Two-sided bounds for a Dirac particle in the exponential well

In the continuum in three dimensions (ħ = c = 1, unit mass), the radial Dirac equations are G′ + κG/r = (1 + E − V)F and F′ − κF/r = (1 − E + V)G, with V = −3e^(−0.2r). Bound the lowest level above −1 for κ = −1 (1s1/2), κ = −2 (2p3/2) and κ = 1 (2p1/2). Errors are relative to the binding energy 1 − E.

Bounds are rounded outwards (lower ones down, upper ones up). Errors come from the printed numbers.

Eliminating F shows that Q = ∫[(G′ + κG/r)²/(1 + E − V) + (1 − E + V)G²] dr vanishes on an eigenfunction. Its denominator is positive for E > −1, as V ≤ 0. Completing the square with any guess y(r) for −F/G gives Q ≥ ∫(1 + y²)(L − E)G² dr, where L = V + (1 − y² + y′ − 2κy/r)/(1 + y²). So E ≥ inf L. Since Q falls as E rises, any G with Q < 0 at a trial energy under 1 puts a level below it (Talman's minimax). Averages are taken in G². From a simple start, and with coefficients from convex optimization, each step adds the term that does best and can be rounded and proved in interval arithmetic, with near ties going to the shorter formula. A few of the others, picked by rank, are compared with it, using unrounded and uncertified optima. The tables give L at a few radii, the lower bound's error, and the time to round and prove it. Errors are measured from the middle of a validated node count's interval.

Take κ = −1 (1s1/2).
1. With y = 1.45 − 1.412e^(−0.2r), y′ + 2y/r = 2.9/r + 0.2824(r − 10)e^(−0.2r)/r and L ≥ −0.8635, tightest at r ≈ 0.75 and 2.3.
2. Adding r/(1 + r²) removes 56% of the error. That gain would be 92% as large with r e^(−5r) and 26% with 1/(2 + r). With y = 1.441 − 1.43e^(−0.2r) + 0.0402r/(1 + r²), y′ + 2y/r = 2.882/r + 0.286(r − 10)e^(−0.2r)/r + 0.0402(3 + r²)/(1 + r²)² and L ≥ −0.8603, tightest at r ≈ 0.91.
3. Adding r/(25 + r²) removes 64% of the error. That gain would be 71% as large with r e^(−0.2r) and 35% with 1/(0.5 + r). With y = 1.8 − 1.793e^(−0.2r) + 0.0436r/(1 + r²) − 1.636r/(25 + r²), y′ + 2y/r = 3.6/r + 0.3586(r − 10)e^(−0.2r)/r + 0.0436(3 + r²)/(1 + r²)² − 1.636(75 + r²)/(25 + r²)² and L ≥ −0.85871, tightest at r ≈ 1.0 and 2.6.
4. Adding r/(1 + r) removes 80% of the error. That gain would be 91% as large with e^(−2r) and 22% with r e^(−2r). With y = 1.93 − 1.93e^(−0.2r) − 0.002r/(1 + r²) − 3.112r/(25 + r²) + 0.1234r/(1 + r), y′ + 2y/r = 3.86/r + 0.386(r − 10)e^(−0.2r)/r − 0.002(3 + r²)/(1 + r²)² − 3.112(75 + r²)/(25 + r²)² + 0.1234(3 + 2r)/(1 + r)² and L ≥ −0.858, tightest at r ≈ 0.50, 1.4 and 2.9.
A node count gives −0.8578203 < E < −0.8578202.
step | L(0.3) | L(0.82) | L(1.5) | L(2.4) | L(4) | error | time
1 | −0.8015 | −0.8628 | −0.8601 | −0.8633 | −0.8258 | 0.31% | 0.2 s
2 | −0.8558 | −0.8602 | −0.8601 | −0.8583 | −0.8170 | 0.13% | 0.3 s
3 | −0.85855 | −0.85833 | −0.85805 | −0.85855 | −0.8471 | 0.048% | 0.3 s
4 | −0.85758 | −0.85788 | −0.85799 | −0.85787 | −0.85505 | 0.0097% | 0.5 s
G = r e^(−0.94r) has ⟨V⟩ = −311469/140608 ≈ −2.21516 and ⟨0.94²/(0.167 − V)⟩ ≈ 0.38179, whose sum is below −1.833, so E ≤ −0.833 (1.3%). G = r e^(−1.36√(r² + 2.25)) has ⟨V⟩ ≈ −2.24197035 and ⟨(1.36r/√(2.25 + r²))²/(0.14225 − V)⟩ ≈ 0.38421279, whose sum is below −1.85775, so E ≤ −0.85775 (0.0038%). The Schrödinger equation gives about −0.8327, rest mass included, which these bounds exclude even without the node count.

Take κ = −2 (2p3/2).
1. With y = 0.4, L = V + (0.84 + 1.6/r)/1.16 ≥ −0.61, tightest at r ≈ 1.8.
2. Adding e^(−0.2r) removes 98% of the error. That gain would be 99% as large with r e^(−0.1r). With y = 1.22 − 1.1916e^(−0.2r), y′ + 4y/r = 4.88/r + 0.23832(r − 20)e^(−0.2r)/r and L ≥ −0.4624, tightest at r ≈ 1.0 and 2.6.
3. Adding r/(25 + r²) removes 48% of the error. That gain would be 65% as large with e^(−0.1r). With y = 1.44 − 1.406e^(−0.2r) − 1.08r/(25 + r²), y′ + 4y/r = 5.76/r + 0.2812(r − 20)e^(−0.2r)/r − 1.08(125 + 3r²)/(25 + r²)² and L ≥ −0.4609, tightest at r ≈ 1.3 and 3.1.
A node count gives −0.459257 < E < −0.459256.
step | L(0.7) | L(1.4) | L(2.2) | L(3.2) | L(5) | error | time
1 | 0.09 | −0.56 | −0.58 | −0.43 | −0.10 | 10% | 20 ms
2 | −0.4559 | −0.4610 | −0.4617 | −0.4596 | −0.4196 | 0.22% | 0.2 s
3 | −0.4419 | −0.4608 | −0.4599 | −0.4608 | −0.4477 | 0.11% | 0.2 s
G = r² e^(−1.1r) has ⟨V⟩ = −161051/82944 ≈ −1.94168 and ⟨1.1²/(0.555 − V)⟩ ≈ 0.49625, whose sum is below −1.445, so E ≤ −0.445 (0.98%). G = r² e^(−1.37√(r² + 2.25)) has ⟨V⟩ ≈ −1.9589299 and ⟨(1.37r/√(2.25 + r²))²/(0.54106 − V)⟩ ≈ 0.4999802, whose sum is below −1.45894, so E ≤ −0.45894 (0.022%).

Take κ = 1 (2p1/2).
1. With y = −0.9/r + 0.3, y′ − 2y/r = 2.7/r² − 0.6/r and L ≥ −0.7, tightest at r ≈ 1.9.
2. Adding e^(−0.2r) removes 98% of the error. That gain would be 99% as large with r/√(25 + r²). With y = −0.869/r + 30/29 − 1.1234e^(−0.2r), y′ − 2y/r = 2.607/r² − 60/(29r) + 0.22468(10 + r)e^(−0.2r)/r and L ≥ −0.5489, tightest at r ≈ 1.0 and 2.5.
3. Adding r/√(25 + r²) removes 71% of the error. That gain would be 80% as large with r e^(−r). With y = −0.847/r + 2.9 − 3.0508e^(−0.2r) − 1.5666r/√(25 + r²), y′ − 2y/r = 2.541/r² − 5.8/r + 0.61016(10 + r)e^(−0.2r)/r + 1.5666(25 + 2r²)/(25 + r²)^(3/2) and L ≥ −0.54664, tightest at r ≈ 0.93, 2.4 and 4.6.
A node count gives −0.545711 < E < −0.545710.
step | L(0.4) | L(1.1) | L(1.9) | L(2.9) | L(5) | error | time
1 | −0.15 | −0.50 | −0.69 | −0.57 | −0.14 | 10% | 70 ms
2 | −0.5388 | −0.5487 | −0.5475 | −0.5474 | −0.4885 | 0.21% | 0.2 s
3 | −0.5290 | −0.54628 | −0.54621 | −0.54627 | −0.54640 | 0.060% | 0.3 s
G = r² e^(−1.1r) has ⟨V⟩ = −161051/82944 ≈ −1.94168 and ⟨(3/r − 1.1)²/(0.468 − V)⟩ ≈ 0.40949, whose sum is below −1.532, so E ≤ −0.532 (0.89%). G = r² e^(−1.43√(r² + 2.25)) has ⟨V⟩ ≈ −1.9852408 and ⟨(3/r − 1.43r/√(2.25 + r²))²/(0.45439 − V)⟩ ≈ 0.4396242, whose sum is below −1.54561, so E ≤ −0.54561 (0.0065%).

Without the node counts, the best bounds above put E(−2) − E(−1) between 0.3968 and 0.3991, and E(1) − E(−2) between −0.0877 and −0.0847, which fixes the sign of this spin–orbit splitting.